Levels of a power-law potential in two dimensions, bounded by its classical partition function

In the continuum in two dimensions, H = −∇² + V(r) (ħ = 1, mass ½), with V(r) = r^(3/4). Bound the lowest level E for |m| = 0, 1, 2, 3, 8, 9 and 10, from integrals of the Boltzmann factor e^(−tV). Errors, in brackets, are relative to the kinetic energy.

Bounds are rounded outwards (lower ones down, upper ones up). Errors come from the printed numbers, unless stated otherwise.

Dividing out r^|m| makes each of these levels a ground state in D = 2 + 2|m| dimensions. There the classical partition function is Z = cJ/t^(D/2), with J = ∫r^(D−1) e^(−tV) dr and c = 2^(1−D)/Γ(D/2). Golden–Thompson gives e^(−tE) ≤ Z for every t (Symanzik's bound). One can instead bound the kinetic energy by the density's entropy (log-Sobolev), and then use Gibbs' variational principle. That raises the bound to E ≥ (D ln(e/2) − ln Z)/t, which is exact for an oscillator. For comparison, Hardy's inequality gives E ≥ min[V + 0.25(D − 2)²/r²]. From above, ψ = e^(−tV/2) has the energy ⟨V⟩ + 0.25t²⟨V′²⟩, where V′ = 0.75/r^(1/4). Integrals are enclosed in interval arithmetic, and errors are measured from the middle of a validated node count's interval.

For m = 0, D = 2, c = 1/2, J = 4Γ(8/3)/(3t^(8/3)) and 1.6408 < E < 1.6409, with a kinetic energy near 0.447.
- Symanzik, at t = 2.7: J ≈ 0.1419 and ln Z ≈ −3.639, so E ≥ 1.347 (66%).
- Log-Sobolev, at t = 2.3: J ≈ 0.21764, so tE is at least about 0.6137 + 3.0510, and E ≥ 1.593 (11%). Numerically, Gibbs' step causes 84% of the unrounded error.
- The trial state, at t = 1.9: ⟨V⟩ ≈ 1.4035 and ⟨V′²⟩ ≈ 0.573514, so E ≤ 1.922 (63%).

The log-Sobolev bound in the other sectors:
|m| | c | t | J | ln Z | lower
1 | 1/8 | 3 | 0.15267 | −6.1561 | 2.461 (6.3%)
2 | 1/64 | 3.5 | 0.29842 | −9.1264 | 3.133 (4.5%)
3 | 1/768 | 4 | 0.84062 | −12.3626 | 3.704 (3.5%)
8 | 1/5284823040 | 5.6 | 38100 | −27.3450 | 5.869 (1.6%)
9 | 1/190253629440 | 5.9 | 502340 | −30.5941 | 6.225 (1.5%)
10 | 1/7610145177600 | 6.1 | 1.1443×10⁷ | −33.2988 | 6.565 (1.3%)

The other two lower bounds, the trial state's upper bound, and the true level with its uncertified kinetic energy:
|m| | Hardy | Symanzik | trial state | E between | ⟨T⟩
1 | 1.796 (104%) | 2.081 (62%) | 2.705 (29%) | 2.5038 and 2.5039 | 0.683
2 | 2.622 (64%) | 2.650 (60%) | 3.338 (19%) | 3.1716 and 3.1717 | 0.865
3 | 3.27 (46%) | 3.13 (60%) | 3.89 (15%) | 3.7392 and 3.7393 | 1.02
8 | 5.58 (20%) | 4.96 (58%) | 5.995 (6.2%) | 5.8949 and 5.8950 | 1.61
9 | 5.95 (18%) | 5.26 (58%) | 6.346 (5.6%) | 6.2500 and 6.2501 | 1.70
10 | 6.30 (16%) | 5.55 (58%) | 6.681 (5.1%) | 6.5891 and 6.5892 | 1.80

Hardy beats Symanzik for |m| = 3, 8, 9 and 10, but never beats log-Sobolev here.